Spin-1 Ising chain, with J₁, J₂, W and D

An infinite chain has spins S = 0 or ±1. The energy is the sum over i of w = J₁Sᵢ₋₁Sᵢ + J₂Sᵢ₋₂Sᵢ + WSᵢ₋₂Sᵢ₋₁Sᵢ + DSᵢ². Bound the least energy per site, E₀, over all sequences, for (J₁, J₂, W, D) = (2, 5, 3, 5), (1, −2, 1, −1) and (3, 1, 3, 2).

A sequence is a walk v → v′ on 9 states, the last two symbols, and w(x) is the cost of appending x. For any function u, u(v′) − u(v) telescopes, so E₀ ≥ min [w + u(v′) − u(v)] over all steps. Any cycle's mean cost is an upper bound, and the best u reaches the minimum mean cycle.

For (2, 5, 3, 5), no step is cheaper than appending − to ++, so E₀ ≥ −2 − 5 − 3 + 5 = −5. Let fₖ(v) = min [w + fₖ₋₁(v′)], with f₀ = 0, be the least cost of k steps from v.

v | w(+) | w(0) | w(−) | f₁ | f₂ | f₃ | f₄ | f₅ | f₆
++ | 15 | 0 | −5 | −5 | −5 | −5 | −6 | −6 | −6
+0 | 10 | 0 | 0 | 0 | 0 | 0 | −3 | −3 | −3
+− | 5 | 0 | 5 | 0 | 0 | −1 | −1 | −1 | −2
0+ | 7 | 0 | 3 | 0 | 0 | 0 | 0 | −3 | −3
00 | 5 | 0 | 5 | 0 | 0 | 0 | 0 | 0 | 0
0− | 3 | 0 | 7 | 0 | 0 | −3 | −3 | −3 | −4
−+ | −1 | 0 | 11 | −1 | −6 | −6 | −6 | −7 | −7
−0 | 0 | 0 | 10 | 0 | 0 | 0 | 0 | 0 | −3
−− | 1 | 0 | 9 | 0 | 0 | −5 | −5 | −5 | −6

Cutting the walk into free pieces of k steps gives E₀ ≥ min fₖ/k = −5, −3, −2, −3/2, −7/5, −7/6. Karp's algorithm finds the cycle (++−0+0−), which gives E₀ ≤ −3/7, leaving gaps of 30%, 17%, 10%, 6.9%, 6.3%, 4.8%. Gaps are relative to the full range of the energy per site, from the minimum to the maximum mean cycle, 108/7. Take u = min [fₖ + (3/7)k] over k = 0 to 6. Then no excess Δ = w + u(v′) − u(v) + 3/7 is negative:

v | u | Δ(+) | Δ(0) | Δ(−)
++ | −32/7 | 108/7 | 26/7 | 0
+0 | −9/7 | 76/7 | 12/7 | 0
+− | 0 | 2/7 | 0 | 12/7
0+ | −6/7 | 26/7 | 0 | 30/7
00 | 0 | 32/7 | 3/7 | 26/7
0− | −12/7 | 0 | 12/7 | 38/7
−+ | −36/7 | 0 | 30/7 | 116/7
−0 | −3/7 | 0 | 6/7 | 64/7
−− | −26/7 | 0 | 26/7 | 66/7

Δ vanishes along 0− → −+ → ++ → +− → −0 → 0+ → +0 → 0−, which repeats (++−0+0−), so E₀ = (5D − J₁ − 4J₂ − 2W)/7 = −3/7. No other cycle ties. A cheapest fault, …(++−0+0−) ++−++−0+0− (++−0+0−)…, pays 2/7 on +− → −+. Now vary W alone. As E₀ is concave, certificates at the crossings and limits (not shown) prove the whole table.

a ground state | E₀ | range
(+−−) | (8 + 3W)/3 | W ≤ −47/15
(+0−0+−−) | (3 + 2W)/7 | −47/15 ≤ W ≤ −3/2
(0) | 0 | −3/2 ≤ W ≤ 3/2
(++−0+0−) | (3 − 2W)/7 | 3/2 ≤ W ≤ 47/15
(++−) | (8 − 3W)/3 | W ≥ 47/15

For (1, −2, 1, −1), no step is cheaper than appending + to +−, so E₀ ≥ −1 − 2 − 1 − 1 = −5.

v | w(+) | w(0) | w(−) | f₁ | f₂ | f₃ | f₄
++ | −1 | 0 | −1 | −1 | −6 | −9 | −14
+0 | −3 | 0 | 1 | −3 | −5 | −10 | −13
+− | −5 | 0 | 3 | −5 | −8 | −13 | −16
0+ | 0 | 0 | −2 | −2 | −7 | −10 | −15
00 | −1 | 0 | −1 | −1 | −3 | −8 | −11
0− | −2 | 0 | 0 | −2 | −5 | −10 | −13
−+ | 1 | 0 | −3 | −3 | −8 | −11 | −16
−0 | 1 | 0 | −3 | −3 | −5 | −8 | −13
−− | 1 | 0 | −3 | −3 | −6 | −9 | −12

So E₀ ≥ min fₖ/k = −5, −4, −13/3, −4. Karp's algorithm finds the cycle (+−), which gives E₀ ≤ −4, leaving gaps of 20%, 0, 6.7%, 0. Gaps are relative to the full range, 5. Take u = min [fₖ + 4k] over k = 0 to 4. Then no excess Δ = w + u(v′) − u(v) + 4 is negative:

v | u | Δ(+) | Δ(0) | Δ(−)
++ | 0 | 3 | 4 | 2
+0 | 0 | 1 | 4 | 5
+− | −1 | 0 | 5 | 8
0+ | 0 | 4 | 4 | 1
00 | 0 | 3 | 4 | 3
0− | 0 | 2 | 4 | 4
−+ | 0 | 5 | 4 | 0
−0 | 0 | 5 | 4 | 1
−− | 0 | 5 | 4 | 1

Δ vanishes along +− → −+ → +−, which repeats (+−), so E₀ = J₂ + D − J₁ = −4. No other cycle ties. A cheapest fault, …(+−) +0+− (+−)…, pays 4 on −+ → +0, 1 on +0 → 0+ and 1 on 0+ → +−, or 6 in all. Now vary J₂ alone.

a ground state | E₀ | range
(+−) | J₂ − 2 | J₂ ≤ −1/4
(++−) | (−7 − J₂)/3 | −1/4 ≤ J₂ ≤ 2
(++−−) | −1 − J₂ | J₂ ≥ 2

For (3, 1, 3, 2), no step is cheaper than appending − to ++, so E₀ ≥ −3 − 1 − 3 + 2 = −5.

v | w(+) | w(0) | w(−) | f₁ | f₂ | f₃ | f₄
++ | 9 | 0 | −5 | −5 | −8 | −8 | −12
+0 | 3 | 0 | 1 | 0 | 0 | −1 | −4
+− | −3 | 0 | 7 | −3 | −3 | −7 | −10
0+ | 5 | 0 | −1 | −1 | −4 | −4 | −8
00 | 2 | 0 | 2 | 0 | 0 | −2 | −3
0− | −1 | 0 | 5 | −1 | −1 | −5 | −8
−+ | 1 | 0 | 3 | 0 | −4 | −7 | −7
−0 | 1 | 0 | 3 | 0 | 0 | −3 | −3
−− | 1 | 0 | 3 | 0 | 0 | −3 | −6

So E₀ ≥ min fₖ/k = −5, −4, −8/3, −3. Karp's algorithm finds the cycle (++−), which gives E₀ ≤ −7/3, leaving gaps of 24%, 15%, 2.9%, 5.9%. Gaps are relative to the full range, 34/3. Take u = min [fₖ + (7/3)k] over k = 0 to 4. Then no excess Δ = w + u(v′) − u(v) + 7/3 is negative:

v | u | Δ(+) | Δ(0) | Δ(−)
++ | −10/3 | 34/3 | 17/3 | 0
+0 | 0 | 16/3 | 7/3 | 10/3
+− | −2/3 | 0 | 3 | 10
0+ | 0 | 4 | 7/3 | 2/3
00 | 0 | 13/3 | 7/3 | 13/3
0− | 0 | 4/3 | 7/3 | 22/3
−+ | 0 | 0 | 7/3 | 14/3
−0 | 0 | 10/3 | 7/3 | 16/3
−− | 0 | 10/3 | 7/3 | 16/3

Δ vanishes along +− → −+ → ++ → +−, which repeats (++−), so E₀ = (3D − J₁ − J₂ − 3W)/3 = −7/3. No other cycle ties. A cheapest fault, …(++−) +− (++−)…, pays 14/3 on −+ → +−. Now vary J₂ alone.

a ground state | E₀ | range
(+−) | J₂ − 1 | J₂ ≤ −3/4
(++−) | (−6 − J₂)/3 | −3/4 ≤ J₂ ≤ 6
(++−−) | 2 − J₂ | J₂ ≥ 6